Which types of cubic operator raise the lower bound

Example 1: the isocyanato radical, in 6-31G

The isocyanato radical (CNO, SMILES [N]=C=O). Its nuclei are fixed at these points, in Å:
N 0 0 1.243
C 0 0 0.043
O 0 0 −1.119
We keep 15 electrons in 24 localized ROHF/6-31G orbitals of the doublet, and freeze 6 core electrons. Filled in Hartree–Fock: 1 = sp(N), 2 = σ(N–C), 3 = πx(N–C), 4 = σ(C–O), 5 = πy(C–O), 6 = sp(O), 7 = px(O). Half filled: 8 = py(N) − py(O). Empty: 9 = σ*(N–C), 10 = πx*(N–C–O), 11 = πy*(N–C–O), 12 = σ*(C–O). Outer (empty, and beyond the valence shells): 13–16 = s, px, py, pz on N; 17–20 = s, px, py, pz on C; 21–24 = s, px, py, pz on O.

H is the Hamiltonian in these orbitals, defined by its integrals rounded to doubles, and E₀ is its lowest doublet energy, in this finite basis and not the continuum. Energies are in millihartree, measured from the Hartree–Fock energy, rounded to −167.01807 hartree. Hartree–Fock means the solution that our iterations reach, which need not be the lowest. Bounds are proved, rounding errors included, and other numbers are only computed. The bounds are rounded outwards, and the windows between them come from the printed numbers, as do percentages. A solve can stop short of its optimum, usually by under 0.1 millihartree, so two solves of the same program can differ slightly.

A lower bound L comes from a semidefinite program that writes H − L as a sum of squares, plus terms that vanish at this electron number and spin. The P, Q and G conditions supply the squares O†O in which O is a sum of terms a_p a_q (P), of terms a†_p a†_q (Q), or of terms a†_p a_q and a constant (G). The T2′ condition supplies (C + u)†(C + u) + (C + v)(C + v)†, whose three-body parts cancel. Here C is a sum of cubic terms a†_p a_q a_r, and u and v are sums of single annihilators. We take the state with S_z = S, and use the terms of T2′ that change S_z by ½. The dual program minimizes the energy over one- and two-electron density matrices that give the vanishing terms a zero mean and no allowed square a negative one. No real state need have these relaxed density matrices. A square's mean is a quadratic form in its coefficients, so each condition says that this form's matrix has no negative eigenvalue. To write it, we normal-order the terms with respect to Hartree–Fock, and count distinct products of spin-orbital operators as orthonormal.

An upper bound comes from a trial state, for which we try two or more choices of orbitals and starting point, suggested by a rough solve with T2′, and keep the most promising. Apart from the bound, we compute the state's second-order perturbation correction, from a random sample of its terms if there are too many to sum.

A selected-CI trial state of about 2 million determinants in localized orbitals gives E₀ ≤ −324.7, and second-order perturbation theory would lower its energy by 1.3. P, Q and G give E₀ ≥ −426.6, so the window between the bounds is 101.9 wide.

The whole T2′ matrix has rows for 24³ = 13824 index triples pqr. It gives E₀ ≥ −331.0, a window of 6.3. We now build it up by type, with u and v ranging over all orbitals. We sort the orbitals into classes: n = 1, 6, 7 (filled, on one atom); f = 2–5 (other filled); h = 8 (half filled); e = 9–24 (empty). A pattern such as e†ne stands for the terms a†_p a_q a_r with p in e, one of q and r in n and the other in e, and ∗ is any orbital. Each round tries adding each of several patterns, and keeps the one that gains most per new triple. We stop after 11 rounds, or sooner if we have 94% of the whole matrix's gain or fewer than three candidates.

Before trying a change, we find the lowest and the fifth-lowest eigenvalue of the enlarged T2′ matrix at the present relaxed density matrices, in thousandths. A negative eigenvalue is a violation, and any above −0.05 is shown as 0.

We consider the patterns with at most one ∗. A round's candidates are those that hold under 45% of all triples and would add something, counting as one any that would add the same triples. If that makes 20 or more, we cut them down to those that would add at least 10% to our triples, or at least 2% of all triples. If there are more than twelve candidates, we make a quick estimate of the lowest eigenvalue with each, and try the seven with the lowest ratio of that to (new triples)^0.6, and four others at random.

Round 1. We try 11 of the 65 candidates.
pattern | new triples | lowest eigenvalue | fifth
n†nh | 18 | 0 | 0
n†ff | 48 | 0 | 0
f†ee | 1024 | −4.9 | 0
f†e∗ | 2048 | −8.2 | −5.2
h†fh | 8 | 0 | 0
h†e∗ | 512 | −6.8 | −2.1
e†f∗ | 2816 | −9.7 | −5.1
e†h∗ | 752 | −3.3 | −0.4
∗†nh | 144 | 0 | 0
∗†fe | 3072 | −8.6 | −5.6
∗†ee | 6144 | −14.4 | −8.9
Gains (here and below, from the unrounded bounds), largest first: ∗†ee 13.1, e†f∗ 7.8, ∗†fe 6.4, f†e∗ 4.1, f†ee 0.46, e†h∗ 0.25, h†e∗ 0.05, n†nh 0.00, n†ff 0.00, h†fh 0.00, ∗†nh 0.00.
We add e†f∗, which makes 2816 triples and gives E₀ ≥ −418.8, a window of 94.1.

Round 2, with e†f∗. We try 11 of the 22 candidates.
pattern | new triples | lowest eigenvalue | fifth
n†ne | 288 | −8.8 | −3.9
n†n∗ | 405 | −14.6 | −7.4
n†f∗ | 528 | −9.0 | −6.1
f†ne | 384 | −6.1 | −2.6
f†n∗ | 540 | −12.7 | −7.2
f†f∗ | 704 | −10.4 | −8.8
h†e∗ | 512 | −10.8 | −6.0
e†he | 512 | −8.9 | −3.0
e†h∗ | 624 | −18.4 | −3.6
∗†ne | 2304 | −17.6 | −9.3
∗†he | 768 | −15.8 | −5.4
Gains, largest first: ∗†ne 19.8, n†n∗ 10.1, f†f∗ 9.5, f†n∗ 7.8, e†h∗ 7.8, ∗†he 7.4, n†f∗ 6.4, n†ne 5.9, h†e∗ 4.6, f†ne 3.4, e†he 3.1.
We add n†n∗, which makes 3221 triples and gives E₀ ≥ −408.7, a window of 84.0.

Round 3, with e†f∗ and n†n∗. We try 11 of the 20 candidates.
pattern | new triples | lowest eigenvalue | fifth
n†fe | 384 | −6.0 | −3.2
n†f∗ | 456 | −8.6 | −4.0
f†n∗ | 540 | −10.2 | −3.8
f†f∗ | 704 | −10.6 | −7.3
f†ee | 1024 | −6.0 | −3.0
h†e∗ | 512 | −11.1 | −4.7
e†ne | 1536 | −6.1 | −3.4
e†he | 512 | −10.3 | −3.1
e†h∗ | 624 | −19.6 | −4.3
∗†he | 768 | −15.8 | −6.0
∗†ee | 6144 | −13.5 | −8.9
Gains, largest first: ∗†ee 26.7, f†f∗ 11.8, e†h∗ 10.5, ∗†he 10.4, e†ne 9.7, f†n∗ 8.2, f†ee 6.5, n†f∗ 6.1, h†e∗ 6.1, e†he 4.7, n†fe 4.3.
We add e†h∗, which makes 3845 triples and gives E₀ ≥ −398.2, a window of 73.5.

Round 4, with e†f∗, n†n∗ and e†h∗. We try 11 of the 17 candidates.
pattern | new triples | lowest eigenvalue | fifth
n†fe | 384 | −4.8 | −3.0
n†f∗ | 456 | −7.8 | −4.2
f†ne | 384 | −3.1 | −1.4
f†n∗ | 540 | −10.5 | −4.5
f†fe | 512 | −6.2 | −3.3
f†f∗ | 704 | −13.9 | −7.7
f†ee | 1024 | −5.8 | −2.6
f†e∗ | 2048 | −11.0 | −8.7
h†e∗ | 512 | −6.9 | −3.6
e†ee | 4096 | −6.6 | −5.3
∗†fe | 1024 | −9.7 | −6.0
Gains, largest first: f†e∗ 17.8, f†f∗ 14.2, ∗†fe 12.7, e†ee 10.7, f†n∗ 8.7, n†f∗ 7.3, f†ee 6.8, f†fe 6.0, h†e∗ 5.4, n†fe 5.1, f†ne 3.4.
We add f†f∗, which makes 4549 triples and gives E₀ ≥ −384.0, a window of 59.3.

Round 5, with e†f∗, n†n∗, e†h∗ and f†f∗. We try 11 of the 15 candidates.
pattern | new triples | lowest eigenvalue | fifth
n†f∗ | 456 | −3.9 | −2.6
n†ee | 768 | −4.6 | −2.6
n†e∗ | 1248 | −6.9 | −4.5
f†ne | 384 | −1.8 | −1.2
f†n∗ | 444 | −5.0 | −2.3
f†ee | 1024 | −2.9 | −2.6
f†e∗ | 1536 | −5.7 | −4.3
h†e∗ | 512 | −4.1 | −2.4
e†n∗ | 1680 | −10.5 | −4.5
∗†ne | 2016 | −5.8 | −3.5
∗†fe | 512 | −3.9 | −2.4
Gains, largest first: e†n∗ 21.7, ∗†ne 12.8, f†e∗ 10.4, n†e∗ 9.7, ∗†fe 5.5, f†n∗ 5.4, n†f∗ 5.3, f†ee 5.2, h†e∗ 4.3, n†ee 4.1, f†ne 3.1.
We add e†n∗, which makes 6229 triples and gives E₀ ≥ −362.3, a window of 37.6.

Round 6, with e†f∗, n†n∗, e†h∗, f†f∗ and e†n∗. We try 11 of the 13 candidates.
pattern | new triples | lowest eigenvalue | fifth
n†fe | 384 | −1.5 | −1.1
n†f∗ | 456 | −3.3 | −2.5
n†ee | 768 | −2.2 | −1.1
n†e∗ | 1248 | −5.3 | −2.4
f†ne | 384 | −1.2 | −0.9
f†n∗ | 444 | −3.9 | −2.2
f†e∗ | 1536 | −4.6 | −3.7
h†e∗ | 512 | −3.7 | −1.9
∗†ne | 480 | −2.5 | −1.2
∗†fe | 512 | −3.6 | −1.7
∗†ee | 6144 | −6.5 | −5.0
Gains, largest first: ∗†ee 14.2, f†e∗ 8.7, n†e∗ 7.2, n†f∗ 4.5, h†e∗ 4.4, ∗†fe 4.3, f†n∗ 4.1, ∗†ne 3.1, n†fe 2.5, n†ee 2.5, f†ne 2.1.
We add n†f∗, which makes 6685 triples and gives E₀ ≥ −357.8, a window of 33.1.

Round 7, with e†f∗, n†n∗, e†h∗, f†f∗, e†n∗ and n†f∗.
pattern | new triples | lowest eigenvalue | fifth
n†ee | 768 | −1.7 | −0.8
n†e∗ | 864 | −3.8 | −1.6
f†ne | 384 | −0.7 | −0.3
f†n∗ | 444 | −2.7 | −1.0
f†ee | 1024 | −2.4 | −1.8
f†e∗ | 1536 | −4.1 | −2.8
h†e∗ | 512 | −3.0 | −1.5
e†ee | 4096 | −3.1 | −2.7
∗†ne | 480 | −1.9 | −0.6
∗†ee | 6144 | −5.7 | −4.2
Gains, largest first: ∗†ee 13.6, f†e∗ 7.3, e†ee 5.2, n†e∗ 4.5, h†e∗ 4.1, f†ee 4.1, f†n∗ 2.7, n†ee 2.3, ∗†ne 2.3, f†ne 1.4.
We add h†e∗, which makes 7197 triples and gives E₀ ≥ −353.7, a window of 29.0.

Round 8, with e†f∗, n†n∗, e†h∗, f†f∗, e†n∗, n†f∗ and h†e∗.
pattern | new triples | lowest eigenvalue | fifth
n†ee | 768 | −1.5 | −0.8
n†e∗ | 864 | −4.2 | −1.3
f†ne | 384 | −0.5 | −0.3
f†n∗ | 444 | −2.3 | −1.0
f†ee | 1024 | −2.6 | −2.0
f†e∗ | 1536 | −4.1 | −3.2
e†ee | 4096 | −2.7 | −2.2
∗†ee | 5888 | −5.2 | −3.5
Gains, largest first: ∗†ee 11.8, f†e∗ 7.5, e†ee 4.4, n†e∗ 4.3, f†ee 4.3, f†n∗ 2.7, n†ee 2.1, f†ne 1.3.
We add f†n∗, which makes 7641 triples and gives E₀ ≥ −351.0, a window of 26.3.

Round 9, with e†f∗, n†n∗, e†h∗, f†f∗, e†n∗, n†f∗, h†e∗ and f†n∗.
pattern | new triples | lowest eigenvalue | fifth
n†ee | 768 | −1.3 | −0.6
n†e∗ | 864 | −4.4 | −1.3
f†ee | 1024 | −2.2 | −1.8
f†e∗ | 1152 | −3.7 | −2.5
e†ee | 4096 | −2.6 | −2.2
∗†ee | 5888 | −4.4 | −3.4
Gains, largest first: ∗†ee 11.3, f†e∗ 6.3, e†ee 4.3, f†ee 4.2, n†e∗ 4.1, n†ee 1.9.
We add f†e∗, which makes 8793 triples and gives E₀ ≥ −344.6, a window of 19.9.

Round 10, with e†f∗, n†n∗, e†h∗, f†f∗, e†n∗, n†f∗, h†e∗, f†n∗ and f†e∗. We try 11 of the 18 candidates.
pattern | new triples | lowest eigenvalue | fifth
n†hh | 3 | −0.6 | −0.1
n†he | 96 | −2.9 | −0.5
f†hh | 4 | −3.1 | −0.2
h†nn | 9 | −1.2 | 0
h†nf | 24 | −2.1 | −0.4
h†nh | 6 | −0.6 | 0
h†ff | 16 | −1.6 | −0.4
h†fh | 8 | −0.7 | −0.1
h†f∗ | 48 | −3.4 | −0.8
e†ee | 4096 | −2.1 | −1.7
∗†hh | 8 | −3.7 | −0.4
Gains, largest first: e†ee 3.6, h†f∗ 3.4, n†he 1.8, h†nf 1.8, h†ff 1.1, ∗†hh 0.54, f†hh 0.40, h†nn 0.36, h†fh 0.36, h†nh 0.21, n†hh 0.10.
We add f†hh, which makes 8797 triples and gives E₀ ≥ −344.2, a window of 19.5.

Round 11, with e†f∗, n†n∗, e†h∗, f†f∗, e†n∗, n†f∗, h†e∗, f†n∗, f†e∗ and f†hh. We try 11 of the 17 candidates.
pattern | new triples | lowest eigenvalue | fifth
n†hh | 3 | −0.5 | −0.1
n†h∗ | 99 | −3.1 | −0.6
n†e∗ | 864 | −5.7 | −2.3
h†nn | 9 | −1.2 | −0.1
h†nf | 24 | −2.2 | −0.4
h†n∗ | 39 | −2.3 | −0.7
h†ff | 16 | −1.4 | −0.4
h†f∗ | 48 | −3.6 | −0.8
h†hh | 1 | −0.1 | 0
e†ee | 4096 | −2.1 | −1.6
∗†hh | 4 | −0.5 | −0.1
Gains, largest first: n†e∗ 6.3, e†ee 3.5, h†f∗ 3.3, h†n∗ 2.6, n†h∗ 1.9, h†nf 1.7, h†ff 1.0, h†nn 0.40, ∗†hh 0.17, n†hh 0.16, h†hh 0.04.
We add h†nf, which makes 8821 triples and gives E₀ ≥ −342.5, a window of 17.8.

So 64% of the triples gain 84.1 of the possible 95.6, or 88%.

Example 2: triplet cyanocarbene with its N–C2 bond stretched to 2.05 Å, in 6-31G

The definitions and methods carry over from above, with every symbol now referring to this example.

Triplet cyanocarbene (C₂HN, SMILES N#C[CH], with its heavy atoms numbered from the left), with its N–C2 bond stretched from 1.20 to 2.05 Å. Its nuclei are fixed at these points, in Å:
N 0 0 1.83
C2 0 0 −0.22
C3 0 0 −1.491
H 0 0 −2.542
We keep 14 electrons in 26 localized ROHF/6-31G orbitals of the triplet, and freeze 6 core electrons. Filled in Hartree–Fock: 1 = s(N), 2 = σ(N–C2), 3 = σ(C2–C3), 4 = πx(C2–C3), 5 = πy(C2–C3), 6 = σ(C3–H). Half filled: 7 = px(N), 8 = py(N). Empty: 9 = σ*(N–C2), 10 = σ*(C2–C3), 11 = πx*(C2–C3), 12 = πy*(C2–C3), 13 = σ*(C3–H). Outer (empty, and beyond the valence shells): 14–17 = s, px, py, pz on N; 18–21 = s, px, py, pz on C2; 22–25 = s, px, py, pz on C3; 26 = s on H.

H is the Hamiltonian in these orbitals, defined by its integrals rounded to doubles, and E₀ is its lowest triplet energy, in this finite basis and not the continuum. Energies are in millihartree, measured from the Hartree–Fock energy, rounded to −130.45234 hartree.

A selected-CI trial state of about 2 million determinants in localized orbitals gives E₀ ≤ −315.2, and second-order perturbation theory would lower its energy by 1.1. P, Q and G give E₀ ≥ −397.0, so the window between the bounds is 81.8 wide.

The whole T2′ matrix has rows for 26³ = 17576 index triples pqr. It gives E₀ ≥ −320.9, a window of 5.7. We now build it up by type, with u and v ranging over all orbitals. We sort the orbitals into classes: f = 1–6 (filled); h = 7, 8 (half filled); e = 9–13 (empty valence); o = 14–26 (outer). A pattern such as o†fo stands for the terms a†_p a_q a_r with p in o, one of q and r in f and the other in o, and ∗ is any orbital. Each round tries adding each of several patterns, and keeps the one that gains most.

We consider the patterns with at most one ∗. If there are more than twelve candidates, we make a quick estimate of the lowest eigenvalue with each, and try the seven with the lowest estimates, and four others at random.

Round 1. We try 11 of the 66 candidates.
pattern | new triples | lowest eigenvalue | fifth
f†e∗ | 1410 | −28.1 | −12.3
h†hh | 8 | 0 | 0
h†h∗ | 200 | −4.4 | 0
e†ff | 180 | −18.1 | −8.4
e†fe | 300 | −17.6 | −15.8
e†f∗ | 1380 | −24.2 | −19.1
e†eo | 650 | 0 | 0
e†e∗ | 1175 | −19.0 | −16.5
∗†ff | 936 | −23.9 | −14.9
∗†fe | 1560 | −19.8 | −16.2
∗†fo | 4056 | −1.0 | −0.6
Gains (here and below, from the unrounded bounds), largest first: ∗†ff 12.0, f†e∗ 10.6, e†f∗ 9.7, ∗†fe 7.4, e†ff 3.4, e†e∗ 3.4, e†fe 2.4, ∗†fo 0.16, h†hh 0.00, h†h∗ 0.00, e†eo 0.00.
We add ∗†ff, which makes 936 triples and gives E₀ ≥ −385.0, a window of 69.8.

Round 2, with ∗†ff. We try 11 of the 54 candidates.
pattern | new triples | lowest eigenvalue | fifth
f†f∗ | 1440 | −20.0 | −14.2
f†e∗ | 1410 | −30.8 | −18.0
f†o∗ | 3042 | −4.2 | −2.8
e†fo | 780 | −2.0 | −1.3
e†f∗ | 1200 | −21.9 | −16.6
e†e∗ | 1175 | −24.9 | −18.9
o†ee | 325 | −2.0 | −1.4
∗†fe | 1560 | −26.5 | −21.1
∗†fo | 4056 | −4.8 | −3.5
∗†he | 520 | −20.0 | −7.1
∗†ee | 650 | −19.5 | −11.1
Gains, largest first: ∗†fe 23.1, f†e∗ 16.2, e†f∗ 13.6, e†e∗ 12.2, f†f∗ 11.7, ∗†ee 6.4, ∗†fo 5.2, ∗†he 3.2, f†o∗ 2.3, e†fo 1.3, o†ee 0.98.
We add ∗†fe, which makes 2496 triples and gives E₀ ≥ −361.9, a window of 46.7.

Round 3, with ∗†ff and ∗†fe. We try 11 of the 40 candidates.
pattern | new triples | lowest eigenvalue | fifth
f†h∗ | 600 | −10.7 | −7.7
f†e∗ | 1050 | −10.5 | −6.8
h†f∗ | 360 | −8.4 | −3.2
h†e∗ | 350 | −14.3 | −6.0
e†fo | 780 | −2.6 | −1.8
e†ho | 260 | −0.5 | −0.3
e†h∗ | 500 | −8.2 | −3.8
o†e∗ | 2275 | −4.7 | −3.2
o†oo | 2197 | −1.4 | −0.7
∗†fh | 624 | −11.9 | −10.1
∗†he | 520 | −13.7 | −7.6
Gains, largest first: ∗†fh 7.3, f†e∗ 7.2, o†e∗ 5.3, ∗†he 4.1, e†fo 3.7, f†h∗ 3.5, e†h∗ 2.8, h†e∗ 2.5, h†f∗ 2.0, o†oo 1.5, e†ho 0.39.
We add ∗†fh, which makes 3120 triples and gives E₀ ≥ −354.5, a window of 39.3.

Round 4, with ∗†ff, ∗†fe and ∗†fh. We try 11 of the 31 candidates.
pattern | new triples | lowest eigenvalue | fifth
f†h∗ | 456 | −8.5 | −5.6
f†e∗ | 1050 | −12.0 | −4.4
f†o∗ | 3042 | −5.6 | −3.9
h†e∗ | 350 | −9.5 | −4.3
o†h∗ | 988 | −4.1 | −2.3
o†eo | 1690 | −3.3 | −1.9
o†e∗ | 2275 | −4.5 | −3.5
o†o∗ | 6591 | −5.0 | −3.9
∗†he | 520 | −9.8 | −5.7
∗†ee | 650 | −7.1 | −3.6
∗†eo | 3380 | −4.4 | −3.1
Gains, largest first: o†o∗ 12.3, f†o∗ 7.6, f†e∗ 6.5, o†e∗ 5.9, ∗†ee 5.7, ∗†eo 5.6, o†h∗ 4.6, ∗†he 3.3, o†eo 2.6, h†e∗ 1.7, f†h∗ 1.4.
We add o†o∗, which makes 9711 triples and gives E₀ ≥ −342.3, a window of 27.1.

Round 5, with ∗†ff, ∗†fe, ∗†fh and o†o∗. We try 11 of the 20 candidates.
pattern | new triples | lowest eigenvalue | fifth
f†h∗ | 456 | −5.3 | −3.7
f†e∗ | 1050 | −8.6 | −2.9
f†o∗ | 3042 | −3.1 | −1.5
h†o∗ | 1014 | −2.1 | −1.1
e†h∗ | 380 | −3.6 | −1.9
e†e∗ | 875 | −3.6 | −2.7
o†e∗ | 585 | −1.5 | −1.0
∗†he | 520 | −7.4 | −4.2
∗†ho | 676 | −2.1 | −0.8
∗†ee | 650 | −5.1 | −2.6
∗†oo | 2197 | −1.2 | −0.5
Gains, largest first: f†e∗ 7.6, ∗†ee 6.9, f†o∗ 4.6, ∗†he 4.4, e†e∗ 3.2, f†h∗ 2.6, o†e∗ 2.6, h†o∗ 2.4, ∗†ho 1.7, e†h∗ 1.4, ∗†oo 1.2.
We add f†e∗, which makes 10761 triples and gives E₀ ≥ −334.7, a window of 19.5.

Round 6, with ∗†ff, ∗†fe, ∗†fh, o†o∗ and f†e∗. We try 11 of the 17 candidates.
pattern | new triples | lowest eigenvalue | fifth
f†o∗ | 2262 | −2.9 | −0.9
e†fo | 780 | −1.2 | −0.9
e†h∗ | 380 | −2.9 | −1.8
e†eo | 650 | −0.3 | −0.2
e†e∗ | 875 | −4.0 | −2.6
e†o∗ | 2535 | −1.8 | −1.1
o†e∗ | 585 | −1.4 | −0.8
∗†he | 400 | −6.6 | −2.9
∗†ho | 676 | −2.4 | −0.9
∗†ee | 500 | −2.8 | −1.4
∗†eo | 910 | −1.3 | −0.3
Gains, largest first: e†e∗ 3.4, ∗†ee 3.3, ∗†he 3.2, e†o∗ 2.9, f†o∗ 2.8, o†e∗ 2.5, e†fo 1.7, ∗†ho 1.7, e†h∗ 1.4, ∗†eo 1.1, e†eo 0.71.
We add e†e∗, which makes 11636 triples and gives E₀ ≥ −331.2, a window of 16.0.

Round 7, with ∗†ff, ∗†fe, ∗†fh, o†o∗, f†e∗ and e†e∗.
pattern | new triples | lowest eigenvalue | fifth
f†fo | 936 | −0.6 | −0.3
f†oo | 1014 | −0.5 | −0.3
f†o∗ | 2262 | −2.3 | −0.8
h†o∗ | 1014 | −1.6 | −0.9
e†fo | 780 | −1.1 | −1.1
e†oo | 845 | −0.2 | −0.1
e†o∗ | 1885 | −1.3 | −1.1
o†e∗ | 585 | −1.4 | −0.8
∗†fo | 2028 | −1.6 | −1.3
∗†ho | 676 | −1.8 | −0.7
∗†ee | 375 | −1.1 | −0.7
∗†oo | 2197 | −1.4 | −0.6
Gains, largest first: ∗†fo 3.6, f†o∗ 2.8, o†e∗ 2.5, h†o∗ 2.1, e†o∗ 2.0, ∗†oo 1.7, e†fo 1.6, ∗†ee 1.6, ∗†ho 1.5, f†fo 1.2, f†oo 0.89, e†oo 0.26.
We add ∗†fo, which makes 13664 triples and gives E₀ ≥ −327.6, a window of 12.4.

Round 8, with ∗†ff, ∗†fe, ∗†fh, o†o∗, f†e∗, e†e∗ and ∗†fo.
pattern | new triples | lowest eigenvalue | fifth
f†oo | 1014 | −0.4 | −0.2
f†o∗ | 1326 | −1.0 | −0.8
h†o∗ | 702 | −0.8 | −0.3
e†oo | 845 | −0.1 | −0.1
e†o∗ | 1105 | −0.3 | −0.2
o†e∗ | 585 | −1.1 | −0.6
∗†ho | 676 | −1.0 | −0.8
∗†ee | 375 | −0.7 | −0.5
∗†oo | 2197 | −0.8 | −0.4
Gains, largest first: o†e∗ 1.8, ∗†oo 1.6, f†o∗ 1.5, ∗†ee 1.1, ∗†ho 0.95, h†o∗ 0.89, f†oo 0.82, e†o∗ 0.37, e†oo 0.24.
We add o†e∗, which makes 14249 triples and gives E₀ ≥ −325.9, a window of 10.7.

Round 9, with ∗†ff, ∗†fe, ∗†fh, o†o∗, f†e∗, e†e∗, ∗†fo and o†e∗.
pattern | new triples | lowest eigenvalue | fifth
f†oo | 1014 | −0.4 | −0.2
f†o∗ | 1326 | −0.8 | −0.7
h†o∗ | 702 | −0.7 | −0.3
e†oo | 845 | −0.1 | 0
e†o∗ | 1105 | −0.1 | −0.1
∗†ho | 676 | −0.9 | −0.7
∗†oo | 2197 | −0.7 | −0.4
Gains, largest first: f†o∗ 1.3, ∗†oo 1.3, h†o∗ 0.99, ∗†ho 0.93, f†oo 0.73, e†o∗ 0.23, e†oo 0.13.
We add f†o∗, which makes 15575 triples and gives E₀ ≥ −324.5, a window of 9.3.

So 89% of the triples gain 72.5 of the possible 76.1, or 95%.

Example 3: NO⁻ at 1.29 Å (triplet), in def2-SVP

The definitions and methods carry over from above, with every symbol now referring to this example.

NO⁻, with its nuclei 1.29 Å apart along z. We keep 12 electrons in 26 localized ROHF/def2-SVP orbitals of the triplet, and freeze 4 core electrons. Filled in Hartree–Fock: 1 = s(N), 2 = σ(N–O), 3 = πx(N–O), 4 = πy(N–O), 5 = s(O). Half filled: 6 = πx*(N–O), 7 = πy*(N–O). Empty: 8 = σ*(N–O). Outer (empty, and beyond the valence shells): 9–17 = s, px, py, pz, dxy, dyz, dz², dxz, dx²−y² on N; 18–26 = s, px, py, pz, dxy, dyz, dz², dxz, dx²−y² on O.

H is the Hamiltonian in these orbitals, defined by its integrals rounded to doubles, and E₀ is its lowest triplet energy, in this finite basis and not the continuum. Energies are in millihartree, measured from the Hartree–Fock energy, rounded to −129.09201 hartree.

A selected-CI trial state of about 2 million determinants in localized orbitals gives E₀ ≤ −340.9, and second-order perturbation theory would lower its energy by 0.87. P, Q and G give E₀ ≥ −423.8, so the window between the bounds is 82.9 wide.

The whole T2′ matrix has rows for 26³ = 17576 index triples pqr. It gives E₀ ≥ −344.1, a window of 3.2. We now build it up by type, with u and v ranging over all orbitals. We sort the orbitals into classes: c = 2–4, 8 (most correlated, with an occupation in the trial state more than 0.04 from Hartree–Fock's); f = 1, 5 (other filled); h = 6, 7 (half filled); e = 9–26 (other empty). A pattern such as e†ce stands for the terms a†_p a_q a_r with p in e, one of q and r in c and the other in e, and ∗ is any orbital. Each round tries adding each of several patterns, and keeps the one that gains most.

We consider the patterns with at most one ∗ and, since their lowest eigenvalues all look small beside the whole matrix's gain, also those with two ∗. If there are more than twelve candidates, we make a quick estimate of the lowest eigenvalue with each, and try the seven with the lowest estimates, and four others at random.

Round 1. We try 11 of the 70 candidates.
pattern | new triples | lowest eigenvalue | fifth
c†ce | 576 | 0 | 0
c†c∗ | 768 | −3.2 | −1.6
c†e∗ | 2448 | −3.7 | −0.6
f†ee | 648 | 0 | 0
h†he | 144 | 0 | 0
e†hh | 72 | 0 | 0
c†∗∗ | 2704 | −9.8 | −5.4
∗†c∗ | 4992 | −14.0 | −8.6
f†∗∗ | 1352 | −3.0 | −1.6
∗†f∗ | 2600 | −4.2 | −3.0
∗†h∗ | 2600 | −4.7 | −4.1
Gains (here and below, from the unrounded bounds), largest first: ∗†c∗ 30.4, c†∗∗ 7.8, ∗†h∗ 3.7, ∗†f∗ 3.5, c†e∗ 0.59, c†c∗ 0.51, f†∗∗ 0.31, c†ce 0.00, f†ee 0.00, h†he 0.00, e†hh 0.00.
We add ∗†c∗, which makes 4992 triples and gives E₀ ≥ −393.4, a window of 52.5.

Round 2, with ∗†c∗. We try 11 of the 18 candidates.
pattern | new triples | lowest eigenvalue | fifth
f†ee | 648 | −3.1 | −0.7
f†e∗ | 936 | −4.5 | −1.7
h†e∗ | 936 | −3.5 | −1.1
e†fe | 1296 | −2.6 | −0.7
e†ee | 5832 | −1.7 | −1.2
∗†fe | 1872 | −3.0 | −1.6
∗†he | 1872 | −4.0 | −1.8
f†∗∗ | 968 | −4.9 | −2.2
∗†f∗ | 2184 | −3.9 | −3.5
h†∗∗ | 968 | −3.8 | −2.2
∗†h∗ | 2184 | −6.2 | −3.5
Gains, largest first: ∗†f∗ 32.0, ∗†h∗ 21.6, e†ee 11.8, ∗†fe 11.4, ∗†he 11.2, f†∗∗ 9.3, f†e∗ 8.3, h†∗∗ 7.4, e†fe 7.1, h†e∗ 4.7, f†ee 4.1.
We add ∗†f∗, which makes 7176 triples and gives E₀ ≥ −361.4, a window of 20.5.

Round 3, with ∗†c∗ and ∗†f∗. We try 11 of the 14 candidates.
pattern | new triples | lowest eigenvalue | fifth
c†e∗ | 1584 | −1.5 | −0.6
f†ee | 648 | −0.7 | −0.1
h†ee | 648 | −1.3 | −0.1
h†e∗ | 792 | −1.4 | −0.4
e†h∗ | 1368 | −1.8 | −1.1
e†ee | 5832 | −1.2 | −0.9
∗†he | 1872 | −1.9 | −1.1
c†∗∗ | 1600 | −1.5 | −0.7
f†∗∗ | 800 | −1.6 | −0.6
h†∗∗ | 800 | −1.9 | −1.1
∗†h∗ | 1976 | −2.9 | −2.1
Gains, largest first: ∗†h∗ 13.7, e†h∗ 10.8, ∗†he 7.1, e†ee 6.1, c†∗∗ 3.4, c†e∗ 3.0, h†∗∗ 2.9, h†e∗ 2.7, f†∗∗ 2.3, h†ee 1.1, f†ee 0.96.
We add ∗†h∗, which makes 9152 triples and gives E₀ ≥ −347.7, a window of 6.8.

So 52% of the triples gain 76.1 of the possible 79.7, or 95%.